A sum of squares for eight Majorana fermions with six couplings

The γᵢ are Hermitian, with γᵢγⱼ + γⱼγᵢ = 2δᵢⱼ, and act on 16 states, of both fermion parities. A string is a Hermitian product such as iγ₁γ₂, and squares to 1. Enclose the lowest eigenvalue E₀ of
  (a) H = iγ₁γ₂ + iγ₁γ₆ + γ₁γ₃γ₄γ₆ − γ₁γ₅γ₆γ₇ + γ₂γ₃γ₄γ₅ + γ₃γ₄γ₅γ₈
  (b) H = −2iγ₁γ₂ − iγ₁γ₆ + 2γ₁γ₃γ₄γ₆ + γ₁γ₅γ₆γ₇ − γ₂γ₃γ₄γ₅ + 2γ₃γ₄γ₅γ₈
  (c) H = iγ₁γ₂ + 2iγ₁γ₆ − γ₁γ₃γ₄γ₆ − γ₁γ₅γ₆γ₇ + 2γ₂γ₃γ₄γ₅ − 2γ₃γ₄γ₅γ₈

Bounds are rounded outwards (lower ones down, upper ones up). Unless stated otherwise, percentages come from the rounded numbers as printed.

(a) Giving each term its own lowest eigenvalue, E₀ ≥ −6. The aim is to write the energy as a constant plus squares A†A, whose means cannot be negative. Take
  A₁ = 3 + 9iγ₁γ₂ + 5γ₂γ₆ + γ₂γ₈ − 4iγ₂γ₃γ₄γ₆ + γ₁γ₃γ₄γ₆γ₇γ₈
    A₁†A₁ = 133 + 54iγ₁γ₂ + 90iγ₁γ₆ + 18iγ₁γ₈ + 72γ₁γ₃γ₄γ₆ − 18iγ₂γ₃γ₄γ₆γ₇γ₈ − 40iγ₃γ₄
  A₂ = 5 − 3γ₁γ₅γ₆γ₇ + 3γ₂γ₃γ₄γ₅ + 3γ₃γ₄γ₅γ₈ − iγ₁γ₃γ₄γ₅ − iγ₂γ₅γ₆γ₇
    A₂†A₂ = 54 − 30γ₁γ₅γ₆γ₇ + 30γ₂γ₃γ₄γ₅ + 30γ₃γ₄γ₅γ₈ + 12iγ₁γ₂ − 6iγ₁γ₈ + 6iγ₂γ₃γ₄γ₆γ₇γ₈
Let W = A₁†A₁ + 3A₂†A₂, and compare it with the energy term by term:
operator | coefficient in W | in 90H
iγ₁γ₂ | 54 + 3·12 = 90 | 90
iγ₁γ₆ | 90 | 90
γ₁γ₃γ₄γ₆ | 72 | 90
γ₁γ₅γ₆γ₇ | 3·(−30) = −90 | −90
γ₂γ₃γ₄γ₅ | 3·30 = 90 | 90
γ₃γ₄γ₅γ₈ | 3·30 = 90 | 90
iγ₁γ₈ | 18 + 3·(−6) = 0 | 0
iγ₂γ₃γ₄γ₆γ₇γ₈ | −18 + 3·6 = 0 | 0
iγ₃γ₄ | −40 | 0
1 | 133 + 3·54 = 295 | 0
So 90H = W − 295 + 18γ₁γ₃γ₄γ₆ + 40iγ₃γ₄. As ⟨W⟩ ≥ 0 and no string's mean exceeds 1 in size, E₀ ≥ (−295 − 18 − 40)/90 = −353/90 ≥ −3.9223.

For an upper bound, start from the uniform mixture with iγ₃γ₄ = iγ₂γ₅ = iγ₁γ₆ = −1. With c = cos θ and s = sin θ, U = exp(iθG/2) has U†PU = cP + i·sPG if P anticommutes with G. Apply U in turn for
  G = iγ₂γ₈, c₁ = 21/29, s₁ = −20/29
  G = iγ₁γ₂γ₃γ₄γ₆γ₇, c₂ = 21/29, s₂ = −20/29
  G = iγ₂γ₆, c₃ = 24/25, s₃ = −7/25
Only products of the fixed strings have nonzero means in the starting state, so ⟨iγ₁γ₂⟩ = s₃ = −7/25, ⟨iγ₁γ₆⟩ = ⟨γ₁γ₃γ₄γ₆⟩ = −c₃ = −24/25, ⟨γ₁γ₅γ₆γ₇⟩ = −c₁s₂c₃ = 2016/4205, ⟨γ₂γ₃γ₄γ₅⟩ = −c₁c₂c₃ = −10584/21025, ⟨γ₃γ₄γ₅γ₈⟩ = s₁ = −20/29. This gives ⟨H⟩ = −7/25 − 24/25 − 24/25 − 2016/4205 − 10584/21025 − 20/29 ≤ −3.8724.

Hence −3.9223 ≤ E₀ ≤ −3.8724, a gap of 1.3% of the trial energy's depth below the spectrum's mean (at 0). Numerically (uncertified) E₀ ≈ −3.9001, so the upper bound has 56% of the slack. Of the unrounded lower bound's slack in the ground state, in shares rounded to add up, the squares in turn hold 28%, 17%, and the leftover terms 55%.

(b) Term by term, E₀ ≥ −9. Take
  A₁ = 12 + 5γ₁γ₅γ₆γ₇ − 5γ₂γ₃γ₄γ₅ + 10γ₃γ₄γ₅γ₈ − 2iγ₁γ₃γ₄γ₅ − 2iγ₂γ₅γ₆γ₇
    A₁†A₁ = 302 + 120γ₁γ₅γ₆γ₇ − 120γ₂γ₃γ₄γ₅ + 240γ₃γ₄γ₅γ₈ − 40iγ₁γ₂ − 40iγ₁γ₈ + 40iγ₂γ₃γ₄γ₆γ₇γ₈
  A₂ = 5 − 10iγ₁γ₂ + 3γ₂γ₆ − γ₂γ₈ + 6iγ₂γ₃γ₄γ₆ − γ₁γ₃γ₄γ₆γ₇γ₈
    A₂†A₂ = 172 − 100iγ₁γ₂ − 60iγ₁γ₆ + 20iγ₁γ₈ + 120γ₁γ₃γ₄γ₆ − 20iγ₂γ₃γ₄γ₆γ₇γ₈ + 36iγ₃γ₄
Let W = A₁†A₁ + 2A₂†A₂:
operator | in W | in 120H
iγ₁γ₂ | −40 + 2·(−100) = −240 | −240
iγ₁γ₆ | 2·(−60) = −120 | −120
γ₁γ₃γ₄γ₆ | 2·120 = 240 | 240
γ₁γ₅γ₆γ₇ | 120 | 120
γ₂γ₃γ₄γ₅ | −120 | −120
γ₃γ₄γ₅γ₈ | 240 | 240
iγ₁γ₈ | −40 + 2·20 = 0 | 0
iγ₂γ₃γ₄γ₆γ₇γ₈ | 40 + 2·(−20) = 0 | 0
iγ₃γ₄ | 2·36 = 72 | 0
1 | 302 + 2·172 = 646 | 0
So 120H = W − 646 − 72iγ₃γ₄. Thus E₀ ≥ (−646 − 72)/120 = −359/60 ≥ −5.9834.

For an upper bound, start from the uniform mixture with iγ₃γ₄ = iγ₁γ₆ = iγ₅γ₈ = 1. Apply U in turn for
  G = iγ₂γ₆, c₁ = 4/5, s₁ = −3/5
  G = iγ₂γ₈, c₂ = 24/25, s₂ = −7/25
  G = iγ₁γ₃γ₄γ₆γ₇γ₈, c₃ = 24/25, s₃ = −7/25
Then ⟨iγ₁γ₂⟩ = −s₁c₂c₃ = 1728/3125, ⟨iγ₁γ₆⟩ = c₁ = 4/5, ⟨γ₁γ₃γ₄γ₆⟩ = −c₁ = −4/5, ⟨γ₁γ₅γ₆γ₇⟩ = c₂s₃ = −168/625, ⟨γ₂γ₃γ₄γ₅⟩ = −s₂ = 7/25, ⟨γ₃γ₄γ₅γ₈⟩ = −c₂c₃ = −576/625. This gives ⟨H⟩ = −2·(1728/3125) − 4/5 + 2·(−4/5) − 168/625 − 7/25 + 2·(−576/625) ≤ −5.8979.

Hence −5.9834 ≤ E₀ ≤ −5.8979, a gap of 1.4% of the trial energy's depth below the spectrum's mean (at 0). Numerically E₀ ≈ −5.9777, so the upper bound has 93% of the slack. The squares hold 32%, 68%, and the leftover terms 0%.

(c) Term by term, E₀ ≥ −9. Take
  A₁ = 1 + 3iγ₁γ₂ + 2γ₂γ₆ + iγ₂γ₃γ₄γ₆
    A₁†A₁ = 15 + 6iγ₁γ₂ + 12iγ₁γ₆ − 6γ₁γ₃γ₄γ₆ + 4iγ₃γ₄
  A₂ = 5 − 3γ₁γ₅γ₆γ₇ + 6γ₂γ₃γ₄γ₅ + 4γ₂γ₈ + 2γ₁γ₃γ₄γ₆γ₇γ₈
    A₂†A₂ = 90 − 30γ₁γ₅γ₆γ₇ + 60γ₂γ₃γ₄γ₅ − 60γ₃γ₄γ₅γ₈
Let W = 5A₁†A₁ + A₂†A₂:
operator | in W | in 30H
iγ₁γ₂ | 5·6 = 30 | 30
iγ₁γ₆ | 5·12 = 60 | 60
γ₁γ₃γ₄γ₆ | 5·(−6) = −30 | −30
γ₁γ₅γ₆γ₇ | −30 | −30
γ₂γ₃γ₄γ₅ | 60 | 60
γ₃γ₄γ₅γ₈ | −60 | −60
iγ₃γ₄ | 5·4 = 20 | 0
1 | 5·15 + 90 = 165 | 0
So 30H = W − 165 − 20iγ₃γ₄. Thus E₀ ≥ (−165 − 20)/30 = −37/6 ≥ −6.1667.

For an upper bound, start from the uniform mixture with iγ₃γ₄ = iγ₂γ₅ = 1, iγ₁γ₆ = −1. Apply U in turn for
  G = iγ₂γ₈, c₁ = 21/29, s₁ = 20/29
  G = iγ₁γ₂γ₃γ₄γ₆γ₇, c₂ = 15/17, s₂ = −8/17
  G = iγ₂γ₆, c₃ = 40/41, s₃ = −9/41
Then ⟨iγ₁γ₂⟩ = s₃ = −9/41, ⟨iγ₁γ₆⟩ = −c₃ = −40/41, ⟨γ₁γ₃γ₄γ₆⟩ = c₃ = 40/41, ⟨γ₁γ₅γ₆γ₇⟩ = −c₁s₂c₃ = 6720/20213, ⟨γ₂γ₃γ₄γ₅⟩ = −c₁c₂c₃ = −12600/20213, ⟨γ₃γ₄γ₅γ₈⟩ = s₁ = 20/29. This gives ⟨H⟩ = −9/41 + 2·(−40/41) − 40/41 − 6720/20213 + 2·(−12600/20213) − 2·(20/29) ≤ −6.1048.

Hence −6.1667 ≤ E₀ ≤ −6.1048, a gap of 1.0% of the trial energy's depth below the spectrum's mean (at 0). Numerically E₀ ≈ −6.1187, so the lower bound has 78% of the slack. The squares hold 53%, 47%, and the leftover terms 0%.